A moment bootstrap for the extended Hubbard model on a chain with triangles, four-rings, pentagons and four sites per cell at n = 1

Spin-½ electrons move on an infinite one-dimensional lattice with sites A, B, C and D in each cell. Each cell's bonds, with the far end's cell offset in brackets, are of four types:
  α: A–B, A–B(1)
  β: B–C, B–D
  γ: C–D
  δ: C–D(1), D–C(1)
Coordination numbers are 2 for A, and 4 for B, C and D.

  H = Σ_bonds [−t T_ij + V q_i q_j] + Σ_sites (U/2) q_i²,

with T_ij = Σ_σ (c†_iσ c_jσ + h.c.) and q_i = n_i − 1. Here t = 1, V = 1.5 and U = 8. There is n = 1 electron per site, and e is the ground-state energy per site. Which families of operators raise the lower bound on e most?

Bounds on e are rounded outwards (lower ones down, upper ones up). Gaps and percentages come from the rounded bounds.

For any operators O_a, the matrix ⟨O_a† O_b⟩ is positive semidefinite. The expectation values (moments) of a ground state averaged over the symmetries of H obey this. So the least energy of all symmetric moments that do, and that have the given density, is a lower bound, which a sum of squares certifies. Sites are named by position, so B1 is site B of cell 1. The equations of motion
  [c↑(A0), H] = 8(n↓(A0) − ½) c↑(A0) − [c↑(B0) + c↑(B1)] + 1.5 [q(B0) + q(B1)] c↑(A0),
  [c↑(B1), H] = −[c↑(A0) + c↑(A1) + c↑(C1) + c↑(D1)] + 8(n↓(B1) − ½) c↑(B1) + 1.5 [q(A0) + q(A1) + q(C1) + q(D1)] c↑(B1),
  [c↑(C1), H] = −[c↑(D0) + c↑(B1) + c↑(D1) + c↑(D2)] + 8(n↓(C1) − ½) c↑(C1) + 1.5 [q(D0) + q(B1) + q(D1) + q(D2)] c↑(C1)
suggest which O to try.

Positive density matrices on single bonds, kept throughout, give e ≥ −2.8794. At that optimum the amplitudes g = ⟨c†_i↑ c_j↑⟩ around site B have Σg² = 4 × 0.4906² ≈ 0.963, above Pauli's limit ⟨n↑⟩(1 − ⟨n↑⟩) = 0.500 × 0.500 ≈ 0.250. Operators are taken from windows: those of radius 0 to 2, counted in bonds, around the sites B0 C0 hold 2, 7 and 13 sites. Taking as O every c_i and c†_i in the largest window gives −1.5311. That optimum has Σg² = 2 × 0.253² + 2 × 0.228² ≈ 0.232. The site is empty, spin up, spin down or doubly occupied with probabilities 0.0342, 0.4658, 0.4658 and 0.0342, for which Cauchy–Schwarz allows 0.4658(√0.0342 + √0.0342)² ≈ 0.064, so no state has these moments. Adding b_iσ = (2n_i,−σ − 1)c_iσ gives −1.1243. With windows of radius 0, 1 and 2 this bound is −2.8794, −1.2448 and −1.1243.

Upper bounds come from trial states. Uncorrelated sites, filled at random so as to minimize just the on-site terms, have energy 0. A Hartree–Fock state (local spins up to 0.45, a net spin of 0.05 per site) gives e ≤ −0.4409. Matrix-product states of bond dimension 16, 40 and 100 give e ≤ −0.4640, −0.5089 and −0.5214. A gap is the distance from a lower bound to −0.5214, relative to the energy 0.5214 gained over the uncorrelated sites.

Each round now tries every remaining family and keeps the best. One-site operators fill the window of radius 2, and the others that of radius 1, which has 7 bonds. Here a pair i, j is a bond; l is two bonds from i; S is the spin. Adjoints and all spin components are included. The 3-site ρ is the density matrix of the sites B0 C0 D0, A0 B0 C0 and B0 C0 D1. A ground state also has ⟨[H, O]⟩ = 0, which is tried for number-conserving O of low degree whose equation needs no new moments. Each entry is the rise of the rounded lower bound, in percent of the distance 0.6029 from −1.1243 to the upper bound, and 0 stands for anything under 0.05.
family | new moments at first | round 1 | round 2 | round 3 | round 4 | round 5 | round 6
{n_i, n_i², S_i, c†_i c_j} | 186 | 46.6 | 1.1 | 1.2 | 0.6 | 0.7 | kept
{c_i c_i, c_i c_j} | 65 | 0 | 0 | 0 | 0 | 0 | 0
q_i c_j | 140 | 56.0 | kept | kept | kept | kept | kept
S_i c_j | 155 | 24.6 | 10.8 | kept | kept | kept | kept
c†_i c_j c_j | 140 | 1.2 | 5.1 | 2.4 | 1.1 | kept | kept
S_i S_j | 23 | 0 | 0 | 0 | 0 | 0 | 0.2
S_i b_j | 155 | 23.7 | 7.1 | 3.2 | kept | kept | kept
c_i c_l | 76 | 0 | 0 | 0.1 | 0.1 | 0.1 | 0.1
S_i S_l | 69 | 0 | 0 | 0 | 0 | 0 | 0.4
3-site ρ | 190 | 28.9 | 0.1 | 0.4 | 0.5 | 0.4 | 0.3
⟨[H, O]⟩ = 0 | 0 | no equations | 0 | 0 | 0 | 0 | 0.1
Once q_i c_j is in, the gain from c†_i c_j c_j grows from 1.2% to 5.1%. Most of what {n_i, n_i², S_i, c†_i c_j} offered in round 1 is also supplied by q_i c_j. Most of what 3-site ρ offered in round 1 is also supplied by q_i c_j.

In the ladder each row adds to those above it. The last columns are some uncertified means at one optimum. Sums and limits use their unrounded values.
added | moments | largest matrix | seconds for this solve alone | lower bound | gap | q_i² on C and D | T_ij on α | T_ij on β | T_ij on γ | T_ij on δ | Σg² | its Cauchy–Schwarz limit
bonds only | 42 | 4 | <0.1 | −2.8794 | 452% | 0.404 | 1.963 | 1.963 | 1.963 | 1.963 | 0.963 | 0.241
c_i | 58 | 13 | <0.1 | −1.5311 | 194% | 0.068 | 1.010 | 0.913 | 0.633 | 1.010 | 0.232 | 0.064
b_i | 97 | 26 | <0.1 | −1.1243 | 116% | 0.296 | 1.007 | 0.744 | 0.669 | 0.930 | 0.196 | 0.208
q_i c_j | 237 | 40 | 0.1 | −0.7869 | 51% | 0.179 | 0.796 | 0.653 | 0.609 | 0.731 | 0.133 | 0.155
S_i c_j | 421 | 54 | 0.2 | −0.7217 | 38% | 0.193 | 0.817 | 0.611 | 0.554 | 0.765 | 0.130 | 0.167
S_i b_j | 648 | 68 | 0.5 | −0.7025 | 35% | 0.199 | 0.808 | 0.612 | 0.561 | 0.772 | 0.128 | 0.166
c†_i c_j c_j | 884 | 82 | 0.9 | −0.6960 | 33% | 0.196 | 0.802 | 0.605 | 0.549 | 0.775 | 0.126 | 0.165
{n_i, n_i², S_i, c†_i c_j} | 1019 | 82 | 1 | −0.6916 | 33% | 0.191 | 0.797 | 0.609 | 0.549 | 0.769 | 0.126 | 0.163
S_i S_l | 1192 | 82 | 1 | −0.6894 | 32% | 0.192 | 0.798 | 0.605 | 0.555 | 0.770 | 0.125 | 0.164
all the others at once | 1449 | 82 | 2 | −0.6867 | 32% | 0.199 | 0.798 | 0.604 | 0.569 | 0.780 | 0.125 | 0.164
A spin with four neighbours has Σ_j S_i·S_j ≥ −1.5. In the row 'q_i c_j', site B holds a spin with probability 0.808, which allows −1.212, yet the sum is −1.656. The later rows respect this to 0.01 at that site.

From the bound −0.6894 after round 6, leaving out c_i costs 0.1269; b_i costs 0.0782; q_i c_j costs 0.0493; S_i c_j costs 0.0383; S_i b_j costs 0.0093; c†_i c_j c_j costs 0.0077; {n_i, n_i², S_i, c†_i c_j} costs 0.0066; S_i S_l costs 0.0022.

The gap 0.1653 of the best bound splits among the terms of H by the difference of their uncertified means:
term | coefficient per site | mean in the bound | in the best trial state | part of the gap
q_i² on A | 1 | 0.1139 | 0.1010 | −0.013
q_i² on B | 1 | 0.2061 | 0.1451 | −0.061
q_i² on C and D | 2 | 0.1989 | 0.1386 | −0.121
T_ij on α bonds | −0.5 | 0.7984 | 0.6878 | 0.055
q_i q_j on α bonds | 0.75 | −0.0700 | −0.0457 | 0.018
T_ij on β bonds | −0.5 | 0.6038 | 0.3807 | 0.112
q_i q_j on β bonds | 0.75 | −0.0525 | −0.0243 | 0.021
T_ij on γ bonds | −0.25 | 0.5690 | 0.5150 | 0.014
q_i q_j on γ bonds | 0.375 | −0.0536 | −0.0312 | 0.008
T_ij on δ bonds | −0.5 | 0.7802 | 0.5809 | 0.100
q_i q_j on δ bonds | 0.75 | −0.0786 | −0.0360 | 0.032

Result: −0.6867 ≤ e ≤ −0.5214, a gap of 32%. The best mean-field energy found, −0.4409, is too high by 0.0805 to 0.2458.